Effective mass along ∇y from the ground state's density, in a body-centred orthorhombic lattice with space group Iba2

In the infinite continuum, H = −∇² + (∇²√ρ)/√ρ has ground state √ρ, where

ρ = 1 − 0.2 C₁ + 0.2 C₂ + 0.4 C₃
C₁ = cos x cos y
C₂ = sin 2z
C₃ = sin x sin 2y cos z

The coordinates are the phases of the reciprocal basis vectors, in which ∇² = ∂x² + 0.75∂y² + 1.25∂z². For small k along ∇y the lowest band is φ|k|². Bound φ = m/m*, which is also a mean-field condensate's superfluid fraction at this density.

Bounds are rounded outwards (lower ones down, upper ones up). Percentages come from the printed numbers.

For periodic u, the state √ρ exp(iκ(y + u)) has energy κ²J, where J = ⟨ρ|∇(y + u)|²⟩ is a mean over the cell. The best u is exact to order κ², so φ = min J/0.75. Subdividing the cell proves 0.45 ≤ ρ ≤ 1.55, so φ ≥ 0.45. By Cauchy–Schwarz, any conserved current also gives a lower bound. A uniform one gives φ ≥ 1/⟨1/ρ⟩ ≥ 0.94, and straight streamlines (Leggett) the mean of each line's harmonic mean, φ ≥ 0.96. At fixed y, ρ averages to 1, so no u(y) improves on φ ≤ 1.

Any u has a residual r = ∇·ρ∇(y + u), and correcting it would lower J by exactly ⟨r (−∇·ρ∇)⁻¹ r⟩. Replacing ρ there by its extremes puts the minimum between J − R/0.45 and J − R/1.55, where R = ⟨r (−∇²)⁻¹ r⟩. These 13 waves are needed, with −∇²f = tf:

wave | t | mean square
f₁ = cos x sin y | 1.75 | 1/4
f₂ = sin x cos 2y cos z | 5.25 | 1/8
f₃ = sin 2y | 3 | 1/2
f₄ = sin x cos 2y sin z | 5.25 | 1/8
f₅ = sin 2x cos y cos z | 6 | 1/8
f₆ = cos x sin y sin 2z | 6.75 | 1/8
f₇ = cos 2x sin 2y | 7 | 1/4
f₈ = sin 2x cos 3y cos z | 12 | 1/8
f₉ = sin 4y | 12 | 1/2
f₁₀ = sin x cos 2y sin 3z | 15.25 | 1/8
f₁₁ = cos 2x sin 4y | 16 | 1/4
f₁₂ = sin 4y cos 2z | 17 | 1/4
f₁₃ = cos 2x sin 4y cos 2z | 21 | 1/8

∇y·∇C₁ = −0.75 f₁, ∇y·∇C₂ = 0 and ∇y·∇C₃ = 1.5 f₂. So u = 0 has r = 0.15 f₁ + 0.6 f₂ and R = 0.15²×(1/4)/1.75 + 0.6²×(1/8)/5.25 ≈ 0.011786, giving 0.965 ≤ φ ≤ 0.990. Next vary u in f₁ and f₂.

−∇·(C₁∇f₁) = (3/8) f₃ + (7/8) f₇
−∇·(C₂∇f₁) = (7/4) f₆
−∇·(C₃∇f₁) = (5/16) f₅ − (17/16) f₈
−∇·(C₁∇f₂) = (19/16) f₅ + (31/16) f₈
−∇·(C₂∇f₂) = (11/8) f₄ + (31/8) f₁₀
−∇·(C₃∇f₂) = (3/4) f₉ − f₁₁ + (17/16) f₁₂ − (21/16) f₁₃

With coefficients c₁ and c₂, J = 0.75 − 0.075 c₁ − 0.15 c₂ + 0.4375 c₁² + 0.65625 c₂². Near its minimum, u = 0.09 f₁ + 0.11 f₂ has J ≈ 0.738234 and
r = −0.0075 f₁ + 0.0225 f₂ + 0.00675 f₃ − 0.03025 f₄ + 0.014875 f₅ − 0.0315 f₆ + 0.01575 f₇ + 0.080875 f₈ − 0.033 f₉ − 0.08525 f₁₀ + 0.044 f₁₁ − 0.04675 f₁₂ + 0.05775 f₁₃.
Then R ≈ 0.000337 (its largest parts being 20% from f₈, 18% from f₁₀ and 13% from f₉), so 0.98331 ≤ φ ≤ 0.98403. The best u has the symmetry of ∇y·∇ρ, and all such waves up to a cutoff give:

symmetrized waves in u | J/0.75 ≤ | φ ≥ | φ ≤ | width/(1 − φ) | time
6 with t ≤ 5.25 | 0.98425 | 0.98334 | 0.98399 | 4.0% | 4 ms
14 with t ≤ 8 | 0.98421 | 0.98339 | 0.98397 | 3.6% | 0.9 ms
32 with t ≤ 14.75 | 0.98405 | 0.98356 | 0.98391 | 2.2% | 4 ms
71 with t ≤ 25.75 | 0.983817 | 0.983791 | 0.983810 | 0.12% | 2 ms
158 with t ≤ 44.25 | 0.98380438 | 0.98380313 | 0.98380402 | 0.0055% | 6 ms
351 with t ≤ 74.25 | 0.98380375 | 0.98380370 | 0.98380373 | 0.00019% | 26 ms

So 1.01646290 ≤ m*/m ≤ 1.01646294. Second order in ρ − 1 gives 1 − 0.011786/0.75, which is provably too high, by about 3.0% of 1 − φ. Along ∇x, φ lies in [0.9902, 0.9903], so that direction is lighter. Along ∇z, φ lies in [0.9744, 0.9745], so that direction is heavier.

Changing the modulation gives:

ρ | second order | certified φ
1 − 0.1 C₁ + 0.1 C₂ + 0.2 C₃ | 0.9961 | [0.9960, 0.9961]
1 + 0.2 C₂ + 0.4 C₃ | 0.9886 | [0.9882, 0.9883]
1 − 0.2 C₁ + 0.4 C₃ | 0.9843 | [0.9839, 0.9840]
1 − 0.2 C₁ + 0.2 C₂ | 0.9957 | [0.9956, 0.9957]